Is there a bond in the 3dσ state of an electron and the charges 1 and 1/3?

An electron in ℝ³ has H = −½Δ − 1/r_A − 1/(3r_B) in atomic units, with A and B fixed R apart. In ξ = (r_A+r_B)/R and η = (r_B−r_A)/R, the level that becomes 3d in the united atom, 3dσ, has axial angular momentum m = 0, no node in ξ and 2 nodes in η. With its energy E(R), does W = E + 1/(3R) have a well, or dip under its limit at infinite R?

Bounds are rounded outwards (lower ones down, upper ones up), with the well's depth rounded down and distances after "good to" up. The percentage comes from the printed numbers.

1sσ, 2pσ and 3dσ never cross, so at large R they end at −1/2 (n = 1 on A), −1/8 (n = 2 on A) and −1/18 (n = 1 on B) (in a tie B's state is lower, as it feels the larger neighbour), 3dσ with parabolic numbers n₁ = 0, n₂ = 0. There W ≈ −1/18 − 2/(3R) (uncertified), which attracts at long range through the charges 1 and −2/3 of the fragments.

With E = −2p²/R², 2r_Ar_B(H−E) is the sum of X = −∂(ξ²−1)∂ + p²(ξ²−1) − (4/3)Rξ on ξ > 1 and Y = −∂(1−η²)∂ + p²(1−η²) − (2/3)Rη on |η| < 1. X's lowest eigenvalue α and Y's third β grow with p and cancel at the level, so 3dσ lies above a trial energy exactly when α + β > 0 there. On Laguerre and Legendre series, X and Y are diagonal plus a sum of squares. Dropping the squares beyond a cut gives exact floors under α and β, and zeroing the coefficients beyond it gives ceilings.
An uncertified scan of the curve suggests three distances, and their energies the trial value W = −0.1025, where p² = (1/6)R + 0.05125R²:
R = 10, p² ≈ 6.7917: α ≥ −9.94 and β ≥ 10.07, so α + β ≥ 0.13.
R = 12, p² ≈ 9.3800: α ≤ −11.71 and β ≤ 11.68, so α + β ≤ −0.03.
R = 14, p² ≈ 12.378: α ≥ −13.50 and β ≥ 13.56, so α + β ≥ 0.06.
So W is under −0.1025 at 12 but above it at 10 and 14, and has a minimum between. Shorter cuts at N Laguerre and L Legendre terms show how many that takes:
N | L | W(10) ≥ | W(12) ≤ | W(14) ≥ | well? | time
2 | 4 | −0.1153 | −0.0954 | −0.1736 | undecided | 20 ms
2 | 6 | −0.1016 | −0.1029 | −0.1038 | undecided | 20 ms
2 | 8 | −0.1002 | −0.1031 | −0.1018 | yes | 20 ms
3 | 10 | −0.1000 | −0.1032 | −0.1017 | yes | 20 ms

Closer triples narrow it. W(12.2) is at least 7.8×10⁻⁶ under W(12) and 3.6×10⁻⁵ under W(12.4). W(12.14) is at least 8.6×10⁻⁸ under W(12.12) and 3.6×10⁻⁷ under W(12.16). W(12.134) is at least 1.7×10⁻⁹ under W(12.132) and 2.7×10⁻⁹ under W(12.136). So a minimum lies within 0.002 of 12.134, where W ≤ −0.1032.

Here are more enclosures along 3dσ. The kinetic energy T, and W's slope, which the virial theorem gives as −(W+T)/R from unrounded values, are uncertified.
R | E | W + 1/18 | T | slope
7.3 | [−0.1276, −0.1275] | [−0.0264, −0.0262] | 0.160 | −0.011
9.7 | [−0.1333, −0.1332] | [−0.0434, −0.0432] | 0.137 | −0.0040
12.2 | [−0.1306, −0.1305] | [−0.0478, −0.0476] | 0.102 | 7×10⁻⁵
15 | [−0.1222, −0.1221] | [−0.0445, −0.0443] | 0.0720 | 0.0019
19 | [−0.1096, −0.1095] | [−0.0366, −0.0364] | 0.0559 | 0.0019
30 | [−0.0892, −0.0891] | [−0.0226, −0.0224] | 0.0546 | 0.00078
40 | [−0.0807, −0.0806] | [−0.0169, −0.0167] | 0.0553 | 0.00042

To cover the gaps between these points, note that the product RE falls as R grows, with slope −T. So a floor under E at R keeps W ≥ −0.15 inwards as far as (RE + 1/3)/(−0.15):
E(40) ≥ −0.0807 gives RW ≥ −3.228 + 1/3, good to 20.
E(20) ≥ −0.107 gives RW ≥ −2.14 + 1/3, good to 12.1.
E(12.1) ≥ −0.131 gives RW ≥ −1.5851 + 1/3, good to 8.4.
E(8.4) ≥ −0.132 gives RW ≥ −1.1088 + 1/3, good to 5.2.
E(5.2) ≥ −0.116 gives RW ≥ −0.6032 + 1/3, good to 1.8.
E(1.8) ≥ −0.101 gives RW ≥ −0.1818 + 1/3, good to 0.
That is 6 steps. W ≥ −0.11 takes 15 steps (0.1 s). W ≥ −0.1045 takes 35 steps (0.3 s).

So the least W for R ≤ 40 is in [−0.1045, −0.1032], a gap of 2.7% of the depth 0.0476 that comes next. 3dσ is bound by at least 0.0476 hartree (1.2 eV) against −1/18. Multiplying both charges by t, at R/t, multiplies E by t² and the repulsion by t³, so it stays bound for t < 1 + 0.0476×12.134/(1/3), which is at least 2.7.